Two bosons in a one-dimensional trap with a point barrier

Two identical bosons A of mass 1 move on a continuous line, each in a harmonic trap with ħ = ω = 1, at whose centre sits a fixed point barrier B. Pairs repel by gδ(x − x′), with g(AA) = 2 and g(AB) = 1. E is the second level of odd parity.

Bounds are rounded outwards (lower ones down, upper ones up). Gaps come from the printed numbers.

In mass-scaled coordinates this is a plane oscillator, where a pair of reduced mass μ makes a δ line of strength γ = g√μ: 2√(1/2) = 1.4142 for AA and 1√1 = 1.0000 for AB. Each ordering fills a wedge of angle φ, with cos²φ = (1/2) × 1/1² = 1/2 (45.00°) for AAB and φ = 90° for ABA. Free levels are 2, 4, 4, 6, 6, 6, 8, 8, …, and hard cores on all three pairs give 1 + 360°/90.00° in ABA, so 4 ≤ E ≤ 5.

In the free states with (3, 0) and (1, 2) quanta along and across AA, √π V = 1.4142 × [[1, 0], [0, 1/2]] + 2 × 1.0000 × [[5/16, 0.1083], [0.1083, 7/16]] ≈ [[2.039, 0.217], [0.217, 1.582]], with eigenvalues 1.495 and 2.126, so first order estimates 4 + 1.495/√π = 4.843.

Weinstein weakens each line by letting it act on only n Hermite modes. With G their free resolvent, each negative eigenvalue of 1/γ + G(ε) is a level lifted above ε. Take ε = 4.23 and the mode x exp(−x²/2), which leaves 2.73 for the motion across. On one line G = Γ(−1.115)/2Γ(−0.615) = −1.12375. Between lines whose directions differ by θ, √π G = Σⱼ C(2j, j) 4⁻ʲ cos²ʲ⁻¹θ (cos²θ − 2j sin²θ)/(2j + 2 − ε):
AA and AB, θ = 45.00°: √(1/2) × [−1/2.23 + (1/4)/0.23 − (9/32)/1.77 − (25/128)/3.77 − (245/2048)/5.77 + …], so the whole series gives G = 0.15592
AB and the other AB, θ = 180° − 90.00°: G = 0 at a right angle.
On AA and the normalized sum of the AB modes (whose coupling to AA gains √2), 1/γ + G = [[0.70711 − 1.12375, 0.22050], [0.22050, 1.00000 − 1.12375 + 0]], with eigenvalues −0.535 and −0.0055. Of three free levels under 4.23, one can stay, so E ≥ 4.23. At 4.28, [[−0.187, 0.113], [0.113, 0.106]] lifts one of three, too few.

Rayleigh–Ritz with polynomials in each wedge's polar coordinates gives upper bounds. Gaps are relative to the shift from 4, about 0.517.
n | trial functions | lower | upper | gap | time
1 | hard cores | 4.23 | 5.00 | 149% | 70 ms
2 | 12 | 4.51 | 4.74 | 44% | 80 ms
4 | 40 | 4.517094 | 4.517123 | 0.0056% | 90 ms
8 | 84 | 4.51709598 | 4.51709624 | 5.0×10⁻⁵% | 0.12 s
So 4.51709598 ≤ E ≤ 4.51709624. Eight modes give 4.254 without AA (whose trial ⟨V⟩ is 0.173) and 4.338 without AB (whose trial ⟨V⟩ is 0.115).

The same methods enclose the other low levels of this symmetry.
level | free | bounds (lower at n = 8) | all cores hard
lowest | 2 | [3.012162, 3.012207] | 1 + 180°/45.00° ≈ 5.000 in AAB
third | 4 | [4.90916, 4.90932] | 3 + 180°/45.00° ≈ 7.000 in AAB
fourth | 6 | [6.455445, 6.455447] | 3 + 360°/90.00° ≈ 7.000 in ABA
fifth | 6 | [6.719353, 6.719355] | 5 + 180°/45.00° ≈ 9.000 in AAB
sixth | 6 | [6.83534, 6.83571] | 1 + 360°/45.00° ≈ 9.000 in AAB

Scaling all couplings:
g(AA), g(AB) | lower at n = 16 | upper
0.2, 0.1 | 4.0802094 | 4.0802095
1, 0.5 | 4.3273088 | 4.3273089
4, 2 | 4.7046004 | 4.7046005
20, 10 | 4.9330806 | 4.9330807